Order of two Bloch levels at Γ in a hexagonal lattice with space group P6̄m2

A particle in the infinite continuum has H = −∇² + V, with

V = −0.2 C₁ + 0.1 C₂ + 0.2 C₃
C₁ = cos x + cos y + cos(x − y)
C₂ = sin x − sin y − sin(x − y)
C₃ = [cos x + cos y + cos(x − y)] cos z

The coordinates are the phases bᵢ·r of the cell's reciprocal basis, so ∇² = ∂x² + ∂x∂y + ∂y² + 0.5∂z², with energies in units of ħ²b₁²/2m. Reciprocal vectors G = (h, j, l) have integer entries, and |G|² = h² + hj + j² + 0.5l².

At Bloch vector k = (0, 0, 0), sector A is even under (x, y, z) → (−x + y, y, z) and (−x + y, −x, −z). Sector B is even under (−y, −x, z), and odd under (x, x − y, −z). Bound their lowest levels, E_A and E_B, and Δ = E_B − E_A.

Bounds are rounded outwards (lower ones down, upper ones up), and each term in a sum's upper bound is rounded up. Percentages and bounds on Δ come from the printed numbers.

Term by term V ≥ −(0.2×3 + 0.1×3 + 0.2×3) = −1.5, and subdividing the cell proves V ≥ v = −1.21.

Sector A has symmetrized waves of kinetic energy 0, 0.5, 1, …, of which four are needed.

function | kinetic energy t | mean square
f₁ = 1 | 0 | 1
f₂ = cos x + cos y + cos(x − y) | 1 | 3/2
f₃ = sin x − sin y − sin(x − y) | 1 | 3/2
f₄ = [cos x + cos y + cos(x − y)] cos z | 1.5 | 3/4

C₁f₁ = f₂
C₂f₁ = f₃
C₃f₁ = f₄
Vf₁ = −0.2 f₂ + 0.1 f₃ + 0.2 f₄

So f₁ has energy θ = 0, and squared couplings (after normalization) w₂ = 0.2²×(3/2) = 0.06, w₃ = 0.1²×(3/2) = 0.015 and w₄ = 0.2²×(3/4) = 0.03. Orthogonal to f₁, H ≥ t + v ≥ 0.5 − 1.21 = −0.71. By the Schur complement, any E below −0.71 with Σ w/(t + v − E) ≤ θ − E is a lower bound. At E = −0.72 the sum is 0.075/0.51 + 0.03/1.01 ≤ 0.148 + 0.030 = 0.178, and θ − E = 0.72, so E_A ≥ −0.72. Temple's inequality gives nothing from f₁, since −0.71, the bound on the sector's second level, doesn't exceed θ. V averages −0.2 in f₂, so f₁ + u f₂ has energy (−0.6 u + 1.2 u²)/(1 + 1.5 u²), and u = 0.23 gives E_A ≤ −0.06.

Sector B starts at t = 0.5, 1.5, 1.5, …, of which four are needed.

function | t | mean square
g₁ = sin z | 0.5 | 1/2
g₂ = [sin x − sin y − sin(x − y)] sin z | 1.5 | 3/4
g₃ = [cos x + cos y + cos(x − y)] sin z | 1.5 | 3/4
g₄ = [cos x + cos y + cos(x − y)] sin 2z | 3 | 3/4

C₁g₁ = g₃
C₂g₁ = g₂
C₃g₁ = (1/2) g₄
Vg₁ = 0.1 g₂ − 0.2 g₃ + 0.1 g₄

Here θ = 0.5, and w₂ = 0.1²×(3/2) = 0.015, w₃ = 0.2²×(3/2) = 0.06 and w₄ = 0.1²×(3/2) = 0.015. E must stay below 1.5 − 1.21 = 0.29. At E = 0.09 the sum is 0.075/0.2 + 0.015/1.7 ≤ 0.375 + 0.009 = 0.384, and θ − E = 0.41, so E_B ≥ 0.09. Temple fails, as 0.29 ≤ θ. V averages −0.2 in g₃, so g₁ + u g₃ has energy (0.5 − 0.6 u + 1.95 u²)/(1 + 1.5 u²), and u = 0.23 gives E_B ≤ 0.44.

So far 0.15 ≤ Δ ≤ 1.16, which already puts A lower. Now let P project on a sector's n functions of least kinetic energy, listed above or not. Ritz's upper bound ignores the rest. Schur's lower bound keeps the couplings to them, but lowers V to −1.21 among them. Aronszajn's lowers W = V + 1.21 ≥ 0 to WP(PWP)⁻¹PW, and also bounds the second level, which Temple's inequality needs.

sector | n | Ritz (upper) | Schur | Aronszajn | Temple | (upper − best lower)/splitting | time
A | 1 | 0.00 | −0.72 | −0.72 | no bound | 134% | 4 ms
A | 4 | −0.07 | −0.21 | −0.19 | −0.30 | 22% | 4 ms
A | 10 | −0.1210 | −0.1254 | −0.1251 | −0.1445 | 0.76% | 4 ms
A | 23 | −0.124170 | −0.124190 | −0.124189 | −0.124439 | 0.0035% | 5 ms
A | 55 | −0.12418679 | −0.12418681 | −0.12418681 | −0.12418692 | 3.7×10⁻⁶% | 8 ms
B | 1 | 0.50 | 0.09 | 0.14 | no bound | 67% | 4 ms
B | 3 | 0.425 | 0.403 | 0.404 | 0.348 | 3.9% | 3 ms
B | 7 | 0.4128 | 0.4116 | 0.4116 | 0.4084 | 0.22% | 3 ms
B | 18 | 0.4118757 | 0.4118692 | 0.4118694 | 0.4118226 | 0.0012% | 4 ms

Hence 0.53605619 ≤ Δ ≤ 0.53606251, and A is lower. Among all the levels at this k (uncertified), E_A is band 1 and E_B is band 3.

First-order perturbation theory gives Δ = 0.5. Second order gives 0 − 0.075/1 − 0.03/1.5 ≈ −0.0950 for A, which is provably too high, by about 5.4% of |Δ|. For B it gives 0.5 − 0.075/1 − 0.015/2.5 ≈ 0.4190, which is provably too high, by about 1.3% of |Δ|.

Against E_B ≈ 0.411870 (from a more precise calculation), at n = 7 the Ritz value, 0.412738, is 0.000868 too high and the Schur bound, 0.411604, is 0.000266 too low. The omitted part of the state has mean kinetic energy 4.9 and mean potential −0.2 (uncertified), where the bound assumes −1.21. Giving every omitted function the least of their kinetic energies, 4.5, makes the Schur bound 0.411428, which multiplies its error by 1.7. Using the floor −1.5 instead makes the Schur bound 0.411490, which multiplies its error by 1.4.